Casimir bounds for a Heisenberg magnet on an open chain of four sites

Site i has spin sᵢ and spin vector Sᵢ (ħ = 1). Enclose the lowest eigenvalue E₀ of
  (a) H = S₁·S₂ + 2S₂·S₃ + S₃·S₄, with all spins 1/2
  (b) H = S₁·S₂ + S₂·S₃ + S₃·S₄, with all spins 1/2
  (c) H = S₁·S₂ + 4S₂·S₃ + S₃·S₄, with all spins 1
  (d) H = 5S₁·S₂ + 4S₂·S₃ + 5S₃·S₄, with all spins 1/2

Bounds are rounded outwards (lower ones down, upper ones up). Percentages come from the rounded numbers as printed.

(a) Giving each term its own lowest eigenvalue, E₀ ≥ −3. Larger blocks can do better, and the addition of angular momenta solves some of them.

If the spins of two groups of sites add up to p ≥ q, the scalar product of their spin vectors is at least −q(p + 1). Allowing stars (a site with some of its neighbours), write H as the sum of the left sides in
  S₂·(S₁ + S₃) ≥ −(1/2)·2 = −1
  S₃·(S₂ + S₄) ≥ −1
The shared terms add up: 1 + 1 = 2 for S₂·S₃. So E₀ ≥ −2.

For an upper bound, take the state with
  S₁ + S₃ (spin 1) and S₂ + S₄ (spin 1) coupled to spin 0, with scalar product −2
In a group of sites at its largest spin p, Sᵢ acts as sᵢ/p times the group's spin, and an inner bond gives sᵢsⱼ. This gives ⟨H⟩ = −1/2 + 2·(−1/2) − 1/2 = −2. The bounds meet, so E₀ = −2.

(b) Term by term, E₀ ≥ −9/4.

Allowing stars, write H as the sum of the left sides in
  S₃·S₄ ≥ −(1/2)·(3/2) = −3/4
  S₂·(S₁ + S₃) ≥ −1
So E₀ ≥ −7/4 = −1.75.

For an upper bound, take 3a − b, where a = (1,2)(3,4), b = (1,4)(2,3) are products of singlets (↑↓ − ↓↑)/√2. Between two of them, Sᵢ·Sⱼ is −3/4 or 3/4 times the overlap if their bonds link i to j in an odd or even number of steps, and otherwise 0. So
  ⟨a|H|a⟩ = (3/4)(−1 − 1) = −3/2
  ⟨a|b⟩ = −1/2, ⟨a|H|b⟩ = (−3/8)(−1 − 1 − 1) = 9/8
  ⟨b|H|b⟩ = (3/4)(−1) = −3/4
and ⟨H⟩ = [9·(−3/2) − 6·(9/8) − 3/4]/[9 − 6·(−1/2) + 1] = −21/13 ≤ −1.6153.

Hence −1.75 ≤ E₀ ≤ −1.6153, a gap of 8.3% of the trial energy's depth below the spectrum's mean (at 0). Numerically (uncertified) E₀ ≈ −1.6160, so the lower bound has over 99% of the slack.

(c) Term by term, E₀ ≥ −12.

Allowing stars, write H as the sum of the left sides in
  2S₂·S₃ ≥ −2·1·2 = −4
  S₂·(S₁ + S₃) ≥ −1·3 = −3
  S₃·(S₂ + S₄) ≥ −3
Here 2 + 1 + 1 = 4 for S₂·S₃. So E₀ ≥ −10.

For an upper bound, take the state with
  S₂ + S₄ (spin 2) and S₁ + S₃ (spin 2) coupled to spin 0, with scalar product −6
This gives ⟨H⟩ = −3/2 + 4·(−3/2) − 3/2 = −9.

Hence −10 ≤ E₀ ≤ −9, a gap of 11% of the trial energy's depth below the spectrum's mean (at 0). Numerically E₀ ≈ −9.2915, so the lower bound has 71% of the slack.

(d) Term by term, E₀ ≥ −21/2.

Allowing stars, write H as the sum of the left sides in
  S₁·S₂ ≥ −(1/2)·(3/2) = −3/4
  5S₃·S₄ ≥ −5·(1/2)·(3/2) = −15/4
  4S₂·(S₁ + S₃) ≥ −4·(1/2)·2 = −4
Here 1 + 4 = 5 for S₁·S₂. So E₀ ≥ −17/2 = −8.5.

For an upper bound, take 4a − b, where a = (1,2)(3,4), b = (1,4)(2,3). Between two of them, Sᵢ·Sⱼ is −3/4 or 3/4 times the overlap if their bonds link i to j in an odd or even number of steps, and otherwise 0. So
  ⟨a|H|a⟩ = (3/4)(−5 − 5) = −15/2
  ⟨a|b⟩ = −1/2, ⟨a|H|b⟩ = (−3/8)(−5 − 4 − 5) = 21/4
  ⟨b|H|b⟩ = (3/4)(−4) = −3
and ⟨H⟩ = [16·(−15/2) − 8·(21/4) − 3]/[16 − 8·(−1/2) + 1] = −55/7 ≤ −7.8571.

Hence −8.5 ≤ E₀ ≤ −7.8571, a gap of 8.2% of the trial energy's depth below the spectrum's mean (at 0). Numerically E₀ ≈ −7.8589, so the lower bound has over 99% of the slack.